Ground-state bootstrap of coupled anharmonic modes

On the whole of ℝ⁴, with ħ = 1, H = ½(p_x² + p_y² + p_z² + p_w²) + V and
  V = −0.5x² + 0.25x⁴ − y² + y⁴ + 2z² + 0.5w² + w⁴ + 0.1xyzw + 0.25x²z² − 0.5xy² − yz.
Bound the ground energy E₀ on both sides.

Bounds, including derived ones, are rounded outwards (lower ones down, upper ones up). Widths and growth factors come from the printed numbers.

The ground state is invariant under (y, z) → (−y, −z). The partial derivatives of V are
  V_x = x³ + 0.5xz² + 0.1yzw − 0.5y² − x
  V_y = 0.1xzw + 4y³ − xy − 2y − z
  V_z = 0.5x²z + 0.1xyw − y + 4z
  V_w = 0.1xyz + 4w³ + w
Stationarity, ⟨[H, O]⟩ = 0, gives
  O = xp_x: ⟨p_x²⟩ = ⟨x⁴⟩ + 0.5⟨x²z²⟩ + 0.1⟨xyzw⟩ − 0.5⟨xy²⟩ − ⟨x²⟩
  O = yp_y: ⟨p_y²⟩ = 0.1⟨xyzw⟩ + 4⟨y⁴⟩ − ⟨xy²⟩ − 2⟨y²⟩ − ⟨yz⟩
  O = zp_z: ⟨p_z²⟩ = 0.5⟨x²z²⟩ + 0.1⟨xyzw⟩ − ⟨yz⟩ + 4⟨z²⟩
  O = wp_w: ⟨p_w²⟩ = 0.1⟨xyzw⟩ + 4⟨w⁴⟩ + ⟨w²⟩
  O = p_x: ⟨x³⟩ + 0.5⟨xz²⟩ + 0.1⟨yzw⟩ − 0.5⟨y²⟩ − ⟨x⟩ = 0
  O = p_w: 0.1⟨xyz⟩ + 4⟨w³⟩ + ⟨w⟩ = 0
So E₀ = ⟨ε⟩, with ε = 0.75x⁴ + 0.75x²z² + 0.3xyzw + 3y⁴ + 3w⁴ − 1.25xy² − x² − 2y² − 2yz + 4z² + w².

Every state has ⟨O†O⟩ ≥ 0, and the ground state also has ⟨O†[H, O]⟩ ≥ 0, as O cannot lower its energy. For O = ∂_x + W, with a polynomial W, these are ⟨P⟩ ≥ 0 and ⟨N⟩ ≥ 0, where
  P = xV_x + W² − W_x, N = ½V_xx − 2WV_x + 0.5|∇W|², and likewise in the other variables.

From below:
  O = ∂_x + 0.4 + 0.4x + 0.3x² − 1.1y²: P₁ = 1.09x⁴ − 0.66x²y² + 0.5x²z² + 0.1xyzw + 1.21y⁴ + 0.24x³ − 1.38xy² − 0.6x² − 0.88y² − 0.28x − 0.24
  O = ∂_y + 0.8y − 0.4z: P₂ = 0.1xyzw + 4y⁴ − xy² − 1.36y² − 1.64yz + 0.16z² − 0.8
  O = ∂_z − 0.4y + 1.9z: P₃ = 0.5x²z² + 0.1xyzw + 0.16y² − 2.52yz + 7.61z² − 1.9
  O = ∂_w + 1.5w: P₄ = 0.1xyzw + 4w⁴ + 3.25w² − 1.5
  ε − 0.5P₁ − 0.5P₂ − 0.5P₃ − 0.5P₄ = 0.205x⁴ + 0.33x²y² + 0.25x²z² + 0.1xyzw + 0.395y⁴ + w⁴ − 0.12x³ − 0.06xy² − 0.7x² − 0.96y² + 0.08yz + 0.115z² − 0.625w² + 0.14x + 2.22
This equals 1.25 + Σ vᵀGv, where the positive pivots of G's Gaussian elimination show that it is a sum of squares:
  v = (w², y², x², x, 1), G = [1, −0.0105, 0, 0, −0.3125; −0.0105, 0.395, 0.165, −0.03, −0.489; 0, 0.165, 0.205, −0.06, −0.37; 0, −0.03, −0.06, 0.04, 0.07; −0.3125, −0.489, −0.37, 0.07, 0.97], pivots ≈ 1.0, 0.39, 0.14, 0.021, 0.031
  v = (z, y), G = [0.115, 0.04; 0.04, 0.018], pivots ≈ 0.12, 0.0041
  v = (yw, xz), G = [0.021, 0.05; 0.05, 0.25], pivots ≈ 0.021, 0.13
Hence E₀ ≥ 1.25.

Give weight 1 to x, y, z and w and weight 2 to each momentum. Both conditions, for all O up to a total weight, and stationarity, for products of two such O, form a semidefinite program in the moments. Its least and greatest ⟨H⟩ bound E₀, and its duals are checked exactly. The width between the bounds is relative to the zero-point energy, E₀ − min V ≈ 3.19.

constraints | free moments | lower | upper | width | seconds
⟨V⟩ with position moments only | 37 | −0.9319 | none | — | 0.1
weight 2, without ⟨O†[H, O]⟩ ≥ 0 | 33 | 1.39 | none | — | 0.2
weight 2 (19 operators) | 53 | 1.39 | 3.13 | 0.55 | 0.4
weight 3 (55 operators) | 204 | 2.234 | 2.46 | 0.071 | 14

Trial states give E₀ ≤ 2.298 (Hartree product) and E₀ ≤ 2.258 (20 oscillator states a variable).

With constraints left out at weight 3, each bound's distance from the opposite end of the best interval, [2.234, 2.258], grows by the factor in brackets:

restriction | lower | upper
no O above weight 2 mixes variables | 2.09 (×7.0) | 2.54 (×1.4)
⟨O†O⟩ only without momenta | 0.07 (×91) | 3.03 (×3.5)
⟨O†[H, O]⟩ ≥ 0 only to weight 2, stationarity kept | 1.39 (×36) | 3.13 (×4.0)
⟨O†O⟩ only to weight 2 | 1.39 (×36) | 3.11 (×3.9)
no O of weight 3 acts on z | 2.14 (×4.9) | 2.54 (×1.4)

The same constraints bound other means. The further columns are uncertified.

mean of | certified at weight 3 | a loose optimum at weight 2, without ⟨O†[H, O]⟩ ≥ 0 | Hartree product state
x | [0.19, 0.50] | 0.14 | 0.32
w | [−0.008, 0.006] | −0.00038 | 0 within 10⁻⁴
x² | [0.63, 0.85] | 1.15 | 0.69
y² | [0.36, 0.53] | 0.72 | 0.40
z² | [0.248, 0.259] | 0.28 | 0.24
w² | [0.2500, 0.2592] | 0.33 | 0.26
x²y² | [0.25, 0.47] | 0.83 | 0.28
z²w² | [0.0621, 0.0709] | not fixed | 0.062
y²w² | [0.091, 0.152] | 0.24 | 0.10

O = y + 0.31z + 0.23xy + 0.04xz has zero mean, ⟨O[H, O]⟩ ≤ 0.705 and ⟨O²⟩ ≥ 0.4898, so E₁ − E₀ ≤ 1.440 (diagonalization gives 0.797). The variance of x is at least 0.38, so the dipole sum rule makes its polarizability at least 4 × 0.38² ≥ 0.577. The harmonic approximation min V + ½Σω, with min V ≈ −0.932 and ω ≈ 1.00, 1.69, 2.08, 2.75, gives 2.828, which is provably too high.